A particle in a polyomino of 15 squares with three partitions

· · A B ·
C D E F ·
G H I J ·
K L M N O

A to O are unit squares. Walls of zero thickness stand between D and E, between H and L and between I and M. Bound the lowest eigenvalue λ of the continuum −∇² in the lettered region, with ψ = 0 on its walls. Which shared edges matter most to the lower bound?

Bounds are rounded outwards (lower ones down, upper ones up). Gaps and losses come from the printed bounds.

Enlarging the region lowers λ, so the enclosing 5×4 box gives λ ≥ π²(1/25 + 1/16) ≥ 1.011. Rounding it into a disc of the same area 15 also lowers it (Faber–Krahn), so λ ≥ 2.4048²π/15 ≥ 1.211. Along a wall-to-wall chord of length ℓ, the kinetic energy is at least π²/ℓ² per unit probability. Summed over the axis-parallel chords through a point, 1/ℓ² is 1/25 + 1/16 = 41/400 in N; 1/16 + 1/16 = 1/8 in J; 1/25 + 1/9 = 34/225 in K; 1/16 + 1/9 = 25/144 in G and I; 1/16 + 1/4 = 5/16 in B, F and H; 1/9 + 1/4 = 13/36 in A, C and E; and no less in D, L, M and O. So λ ≥ 41π²/400 ≥ 1.011.

The inscribed 2×3 rectangle ABEFIJ gives λ ≤ 13π²/36 ≤ 3.565. A better trial state mixes the normalized ground states of three rectangles, each extended by zero: u₁ on ABEFIJ (2×3, level 3.565), u₂ on BFJN (1×4, level 10.49) and u₃ on GHIJ (4×1, level 10.49). Where they overlap, (∫uᵢuⱼ, ∫∇uᵢ·∇uⱼ) is (0.534, 1.65) for u₁u₂; (0.214, 0.369) for u₁u₃; (0.139, 0.172) for u₂u₃. These are rounded to the safe side, and ψ = 50u₁ + 2u₂ + 3u₃ has ∫ψ² ≥ 2685.668 and ∫|∇ψ|² ≤ 9491.634, so λ ≤ 3.535.

Hersch's method gives each shared edge its own number p, and adds p∫ψ² over that edge to the energy on one side and −p∫ψ² on the other, which changes nothing in total. Each square then separates into intervals with these Robin coefficients at their ends (∞ at walls), and λ is at least the lowest square's level. The table gives each interval's two coefficients and its ground state, with rounded constants and coordinates measured within the square, and adds up the exact levels, each rounded down.

square | x ends: ground state | y ends: ground state | level ≥
A | (∞, −0.1): sin(1.50x) | (−0.7, ∞): sin(0.921(1−y)) | 2.26 + 0.84 = 3.10
B | (0.1, ∞): sin(1.63(1−x)) | (−0.8, ∞): sin(0.759(1−y)) | 2.66 + 0.57 = 3.23
C | (∞, −0.8): sin(0.759x) | (0.1, ∞): sin(1.63(1−y)) | 0.57 + 2.66 = 3.23
D | (0.8, ∞): sin(1.96(1−x)) | (−1.2, ∞): sinh(0.790(1−y)) | 3.83 − 0.63 = 3.20
E | (∞, 0.2): sin(1.69x) | (−0.2, 0.7): cos(0.555y + 0.35) | 2.85 + 0.30 = 3.15
F | (−0.2, ∞): sin(1.43(1−x)) | (0.4, 0.8): cos(1.03y − 0.37) | 2.05 + 1.06 = 3.11
G | (∞, −0.1): sin(1.50x) | (1.7, −0.1): sin(0.955y + 0.51) | 2.26 + 0.91 = 3.17
H | (0.1, −0.9): cosh(1.09x + 0.092) | (∞, 1.2): sin(2.09y) | −1.19 + 4.37 = 3.18
I | (0.9, −0.3): sin(0.524x + 0.53) | (∞, 0.2): sin(1.69y) | 0.27 + 2.85 = 3.12
J | (0.3, ∞): sin(1.74(1−x)) | (1.1, −0.4): sin(0.459y + 0.39) | 3.03 + 0.21 = 3.24
K | (∞, 2.5): sin(2.38x) | (∞, −1.7): sinh(1.55y) | 5.66 − 2.42 = 3.24
L | (−2.5, −1.3): cosh(2.59(1−x) − 0.55) | (∞, ∞): sin(πy) | −6.70 + 9.86 = 3.16
M | (1.3, −2.5): cosh(2.51x + 0.57) | (∞, ∞): sin(πy) | −6.31 + 9.86 = 3.55
N | (2.5, 2.6): cos(1.87x − 0.93) | (∞, −1.1): sinh(0.553y) | 3.51 − 0.31 = 3.20
O | (−2.6, ∞): sinh(2.57(1−x)) | (∞, ∞): sin(πy) | −6.61 + 9.86 = 3.25

Hence λ ≥ 3.10, set by A. Subdividing tightens this. Each row below uses the optimal p on its grid for the lower bound, and Rayleigh–Ritz with piecewise biquadratic functions for the upper one. Graded parts grow as 1:3:5:… from both ends.

parts per side | numbers p | functions | lower | upper | gap/upper | time
1 | 18 | 36 | 3.16 | 3.44 | 8.1% | 8 ms
2 equal | 96 | 192 | 3.24 | 3.40 | 4.7% | 20 ms
4 equal | 432 | 864 | 3.302 | 3.378 | 2.2% | 50 ms
8 equal | 1824 | 3648 | 3.332 | 3.371 | 1.2% | 0.2 s
8 graded | 1824 | 3648 | 3.349 | 3.366 | 0.51% | 0.2 s
16 graded | 7488 | 14976 | 3.3587 | 3.3637 | 0.15% | 0.8 s

The certificate's 3.10 closes 88% of the gap between Faber–Krahn's 1.211 and the upper bound 3.3637.

The undivided squares give 3.163 with optimal p. Here one edge at a time is held at p = 0, a plain Neumann cut, and the others are re-optimized.

edge | size of its best p | λ ≥ | loss
H–I | 0.93 | 3.022 | 0.141
D–H | 1.21 | 3.030 | 0.133
J–N | 1.13 | 3.046 | 0.117
B–F | 0.78 | 3.049 | 0.114
A–E | 0.74 | 3.064 | 0.099
N–O | 2.62 | 3.095 | 0.068
M–N | 2.58 | 3.095 | 0.068
F–J | 0.36 | 3.123 | 0.040
G–K | 1.72 | 3.142 | 0.021
I–J | 0.21 | 3.142 | 0.021
C–D | 0.80 | 3.143 | 0.020
E–F | 0.15 | 3.144 | 0.019
E–I | 0.14 | 3.147 | 0.016
K–L | 2.50 | 3.157 | 0.006

No other edge costs more than the last row. The largest p, 2.62 at N–O, isn't the most needed: its two squares hold 0.7% of the best trial state, and those of H–I hold 16%.